Weighted clusters for the SU(4) Heisenberg model on a partly bond-decorated lonsdaleite lattice, J = (1, 0.4)

SU(4) spins, each with four colours, sit on the infinite lonsdaleite lattice with an extra site on each bond of one kind. Its 3D cell has ten sites (A1 to A4, B1 to B6), and B1(1,0,0) is B1 shifted by (1,0,0) cells. Each cell's 14 bonds form two symmetry classes:
class 1, J₁ = 1: A1–B1, A1–B2, A1–B3, A2–B1(1,0,0), A2–B2(0,−1,0), A2–B3, A3–B4, A3–B5(1,0,0), A3–B6(0,−1,0), A4–B4, A4–B5, A4–B6 (making sheets)
class 2, J₂ = 0.4: A1–A4(0,0,1), A2–A3 (original bonds, making dimers)
H = Σ J Pᵢⱼ counts each bond once. Pᵢⱼ swaps two sites' colours. Bound the ground-state energy per site, e.

Bounds are rounded outwards (lower ones down, upper ones up). Gaps and percentages come from the printed numbers.

Let p₁, p₂ be the means of ⟨P⟩ over each class. Then e = 1.2 p₁ + 0.08 p₂. The contents of Young diagrams with at most four rows show p₁ ≥ −1 on a bond and 3p₁ + p₂ ≥ −3 on a four-arm star (A1, B1, B2, B3, A4(0,0,1)). Multiplying by 0.96 and 0.08 and summing gives e ≥ −1.2000.

Any state bounds e from above. These repeat a unit along the given cell vectors, perhaps with commuting or disjoint gates on top, so that interval arithmetic can evaluate them on the infinite lattice.
optimized unit | repeated by | e ≤
ten unentangled spins | (1,0,0) (0,1,0) (0,0,1) | 10⁻⁶
one 8-site, one 7-site and one 5-site cluster | (1,2,0) (1,0,0) (0,0,1) | −0.6161
one 8-site, one 7-site and one 5-site cluster joined by seven 2-site gates | (1,2,0) (1,0,0) (0,0,1) | −0.6965

For Anderson's cluster bound, spread one cell's total couplings, 12 for p₁ and 0.8 for p₂, over the matching terms in a cluster, to make an operator W. Averaged over its symmetry copies, ⟨W⟩ = 10e in the ground state, so e ≥ λ/10 for its lowest eigenvalue λ. The weights can be tuned, and other terms added with weights that cancel over equivalent places, since neither changes that average. These are five of 33 clusters tried with tuned weights, each the best trade-off of bound and simplicity in its size range, except IV, picked as a weaker contrast:
I, A1 with its four neighbours: A1, A4(0,0,1), B1, B2, B3
II, A1 with its four neighbours and two further sites: A1, B1, A4(0,0,1), B2, B3, A2, A2(0,1,0)
III, A1 with its four neighbours and three further sites: A1, A4(0,0,1), B1, B2, B3, A2, A2(−1,0,0), A2(0,1,0)
IV, a class-2 bond with its six neighbours: A1, A4(0,0,1), B1, B2, B3, B4(0,0,1), B5(0,0,1), B6(0,0,1)
V, a class-1 bond with its four neighbours and four further sites: A1, B1, A2(−1,0,0), A4(0,0,1), B2, B3, B3(−1,0,0), B2(−1,−1,0), A2, A2(0,1,0)

The table has certified lower bounds on e, with the number of free weights in brackets. The gap is from a row's best bound to the best trial state's energy, relative to 1.0165, that state's depth below the infinite-temperature energy 0.32.
cluster | sites | bonds by class | equal weights | tuned weights | added pair terms | added three-site terms | gap | seconds
I | 5 | 3+1 | −1.1839 | none free | none free | none free | 48% | <0.1
II | 7 | 5+1 | −0.9936 | −0.9483 (2) | −0.9423 (5) | −0.9411 (11) | 24% | 0.6
III | 8 | 6+1 | −0.9505 | −0.9127 (1) | none free | none free | 21% | 0.3
IV | 8 | 6+1 | −1.1839 | none free | none free | none free | 48% | 0.1
V | 10 | 8+1 | −1.0130 | −0.9114 (4) | −0.9047 (14) | not run | 20% | 5
On V, tuned weights close 32% of the gap from −1.0130 and added pair terms 2.1%. The 7 sites of II beat the 8 of IV by 0.2428.

Number the sites of III from 1 to 8. Each row's terms share its weight evenly.
for | terms | equal weight | mean in a ground state of that W | tuned weight
p₁ | 1–3, 1–4, 1–5 | 6 | −0.632 | 8.1
p₁ | 3–7, 4–8, 5–6 | 6 | −0.932 | 3.9
p₂ | 1–2 | 0.8 | −0.150 | 0.8
Equal weights let p₁ be −0.932 on 3–7 but −0.632 on the equivalent 1–3. Tuning gives these two terms the weights 1.3 and 2.7, and both means become −0.757 in a mixture of the tuned W's lowest states. For the Young diagrams [4,2,1,1], [3,3,1,1], [3,2,2,1], [2,2,2,2], [5,1,1,1], W's lowest levels are −9.1266, −9.0808, −9.0387, −8.8994, −8.0636, and no other sector goes below the least of them. With these rounded weights, interval Cholesky factorization proves W ≥ −9.1267, so e ≥ −0.9127.

The best lower bound is the table's entry for V with added pair terms, whose certificate isn't printed. So −0.9047 ≤ e ≤ −0.6965, which is 0.6965 to 0.9047 below the unentangled state's 0.
uncertified mean | optimum of cluster V | best trial state | difference × coefficient in e
p₁ | −0.7458 | −0.5906 | 0.1862
p₂ | −0.1209 | 0.1510 | 0.0218
The last column adds up to 0.2080, which differs from cluster V's gap of 0.2082 owing to rounding.

Retuning cluster III, without added terms, at other values of J₂ gives these bounds, beside its uncertified means:
J₂ | e ≥ | p₁ | p₂
−0.2 | −0.9370 | −0.76 | 0.50
0 | −0.9191 | −0.77 | 0.28
0.2 | −0.9134 | −0.76 | 0.08
0.6 | −0.9178 | −0.74 | −0.20
0.8 | −0.9290 | −0.72 | −0.40
1.2 | −0.9940 | −0.63 | −1.00